Relaxation rate of a birth–death process with pairwise autocatalysis

A count n = 0, 1, 2, … rises by one at rate b(n) = 6 + 0.25n(n − 1) (inflow + pairwise autocatalysis) and falls by one at rate d(n) = 4n + 0.05n(n − 1)(n − 2) (decay + three-body loss). Bound the generator's gap Δ, with no cut-off on n.

Bounds are rounded outwards (lower ones down, upper ones up), and the constant B in Hardy's inequality is rounded up. Percentages come from the printed bounds.

For any observable f, the differences f(n+1) − f(n) decay under a tridiagonal matrix whose row n is −d(n), a(n) = b(n) + d(n+1), −b(n+1). Constants drop out, so its lowest level is Δ. A positive trial vector with successive ratios v(n) gives Chen's Barta-type bound Δ ≥ inf κ(n), κ = a(n) − d(n)/v(n−1) − b(n+1)v(n).
With v = 1, κ = 0.15n² − 0.65n + 4, and runs 4, 3.5, 3.3, 3.4, 3.8, 4.5, …. Its least value is at n = 2, so Δ ≥ 33/10.

From π(n+1)/π(n) = b(n)/d(n+1), the equilibrium π runs 0.22, 0.32, 0.24, 0.13, 0.056, 0.022, 0.0080, 0.0028, …, with median 1. Hardy's inequality gives Δ ≥ 1/(4B), where B is the largest product of a tail's probability and the resistance Σ1/(πb) between it and the median. From the unrounded π, the largest on each side are 1/b(0) = 1/6 for n = 0 and 0.218 × 1.15 for n ≥ 3. So Δ ≥ 1/(4 × 0.251) ≥ 0.996.

To force κ ≥ x, take p(n) = b(n+1)v(n) from the pivots p(n) = a(n) − x − b(n)d(n)/p(n−1):
n | b | d | a | p at x = 3.63, rounded down | at 3.64, up
0 | 6 | 0 | 10 | 6.37 | 6.36
1 | 6 | 4 | 14 | 6.6 | 6.59
2 | 6.5 | 8 | 18.8 | 7.29 | 7.27
3 | 7.5 | 12.3 | 24.7 | 8.41 | 8.38
4 | 9 | 17.2 | 32 | 9.96 | 9.89
5 | 11 | 23 | 41 | 11.9 | 11.8
6 | 13.5 | 30 | 52 | 14.3 | 14.1
7 | 16.5 | 38.5 | 65.3 | 17.2 | 16.7
8 | 20 | 48.8 | 81.2 | 20.8 | 19.2
9 | 24 | 61.2 | 100 | 25.7 | 19.9
10 | 28.5 | 76 | 122 | 34 | 9.52
11 | 33.5 | 93.5 | 147.5 | – | −185
As p(10) ≥ b(11), continue with v = 1. Then κ(11 + j) − 3.63 ≥ 0.15j² + 2.65j + 11.37 ≥ 0, so Δ ≥ 3.63. The pivot −185 shows that a finite block has a level at or below 3.64, so Δ ≤ 3.64.

The same two tests, with x optimized:
pivots kept | tail v | Δ ≥ | Δ ≤ | width over the best upper bound | seconds
2 | 51/50 | 3.30 | 6.71 | 94% | 0.04
4 | 1 | 3.52 | 4.42 | 25% | 0.04
6 | 1 | 3.586 | 3.81 | 6.2% | 0.03
8 | 1 | 3.6251 | 3.665 | 1.1% | 0.04
10 | 1 | 3.6336 | 3.6387 | 0.14% | 0.03
12 | 1 | 3.63471 | 3.63521 | 0.014% | 0.05
14 | 1 | 3.63481 | 3.63486 | 0.0014% | 0.05

So 3.63481 ≤ Δ ≤ 3.63486, a width of 0.0014% of the upper bound. Hardy reaches 27% of that bound, and v = 1 reaches 91%. The test function n has ⟨b⟩/Var n ≈ 6.70/1.84, about 1.00 times that bound (uncertified).